⁸Be in the p3/2–p1/2 shell model with a Gaussian force

⁸Be is modelled as two protons and two neutrons outside an inert ⁴He core, in the finite basis of the orbits 0p3/2 and 0p1/2 at ε = 0 and 3 MeV. They interact only through the force v exp(−r₁₂²/(0.6 b)²), for oscillator orbitals of length b, with v = −72, −48, 24 and 120 MeV in triplet-even, singlet-even, triplet-odd and singlet-odd states. Bound the ground-state energy E, the lowest of 51 levels.

Bounds are rounded outwards (lower ones down, upper ones up). Gaps come from the printed numbers.

Diagonal elements of the interaction V, in MeV:
p3/2–p3/2, J = 0…3: −1.93, −1.23, −0.34, −2.19
p3/2–p1/2, J = 1, 2: −2.83, −2.19 (T = 0) and 0.22, −0.90 (T = 1)
p1/2–p1/2, J = 0, 1: −0.86, −1.55
Between J = 0 pairs in p3/2, p1/2, V ≈ [−1.93, −1.52; −1.52, −0.86].

Average over all determinants of protons (p3/2)², neutrons (p3/2)². Pair counts times means of the unrounded V, isospin 0 then 1, are 2.5·(−1.904) + 3.5·(−0.607) for p3/2–p3/2. With Σε = 0, this centroid gives E ≤ −6.88.

H is the sum over 6 pairs of V + (ε₁ + ε₂)/3, whose lowest eigenvalues, with their (J, T), are at least −3.893 (1, 0), −2.554 (0, 1), −2.195 (3, 0) and −1.195 (2, 0). So E ≥ 6·(−3.893) ≥ −23.36. By Yang's bound one pair state holds at most 4·10/(2·12) = 5/3 pairs, so filling the multiplets gives E ≥ 5·(−3.893) + 1·(−2.554) ≥ −22.02.

Minimizing ⟨H⟩ over two-body density matrices that obey necessary conditions gives a lower bound. Coupled to good angular momentum, the matrix has 15 entries. D, Q and G require ⟨O†O⟩ ≥ 0 for O = aa, a†a† and a†a, and T1 and T2 require ⟨O†O + OO†⟩ ≥ 0 for a†a†a† and a†a†a, in blocks labelled by the rank and isospin of O. Where a row's optimum clearly violates a block not yet imposed, one is named.
conditions | blocks, largest size | E ≥ | gap | violated eigenvalue | time
D | 6, 3 | −23.353 | 116% | G(0, 1): −0.67 | 10 ms
DQ | 12, 3 | −23.353 | 116% | G(0, 1): −0.67 | 20 ms
DG | 14, 4 | −14.724 | 2.9% | T2(3/2, 1/2): −0.032 | 30 ms
DQG | 20, 4 | −14.724 | 2.9% | T2(3/2, 1/2): −0.032 | 30 ms
+T1 | 27, 5 | −14.724 | 2.9% | T2(3/2, 1/2): −0.032 | 40 ms
+T2 | 36, 17 | −14.572 | 0.87% | – | 80 ms
From above, Hartree–Fock (60 ms) gives −11.997 and diagonalization (51 states, 10 ms) gives −14.506. So −14.572 ≤ E ≤ −14.506 MeV, with the lower bound from the +T2 row, whose own certificate isn't printed. Gaps to that upper bound are shares of 7.626 MeV, the trial state's gain below the centroid.

In the trial state, the DQG certificate's squares make up its gap of 0.218 MeV (G 69%, D 31%). Of its 8 G blocks, these matter most. Listed, from unrounded values, are the lowest eigenvalue at the DQ optimum, the MeV lost if the block is dropped, its squares' value in the trial state, and the main transitions in its leading square.
block | eigenvalue | loss | value | transitions
(1, 0) | −0.67 | 3.8 | 0.02 | 46% p1/2→p3/2, 28% p1/2→p1/2, 19% p3/2→p3/2
(0, 1) | −0.67 | 1.4 | 0.002 | 64% p3/2→p3/2, 36% p1/2→p1/2
(2, 1) | −0.65 | 0.041 | 0.13 | 79% p1/2→p3/2, 17% p3/2→p3/2

The orbits' occupations (uncertified), and the number of pairs in the fullest J = 0 isotriplet, with I the total spin:
optimum | p3/2 | p1/2 | pairs | ⟨I²⟩
DQ | 2.88 | 1.12 | <0.001 | −11.3
DQG | 3.21 | 0.79 | 1.24 | 0.01
+T1 | 3.21 | 0.79 | 1.24 | 0.02
+T2 | 3.30 | 0.70 | 1.62 | 0.0
Hartree–Fock | 3.38 | 0.62 | 1.14 | 7.4
diagonalization | 3.32 | 0.68 | 1.74 | 0

With ⟨H⟩ ≤ −14.5 added, the last rung proves that the lowest state has, on average, 3.16 to 3.45 nucleons in p3/2 and 0.55 to 0.84 in p1/2. So p3/2 holds at least 0.55 fewer than the 4 of simple filling.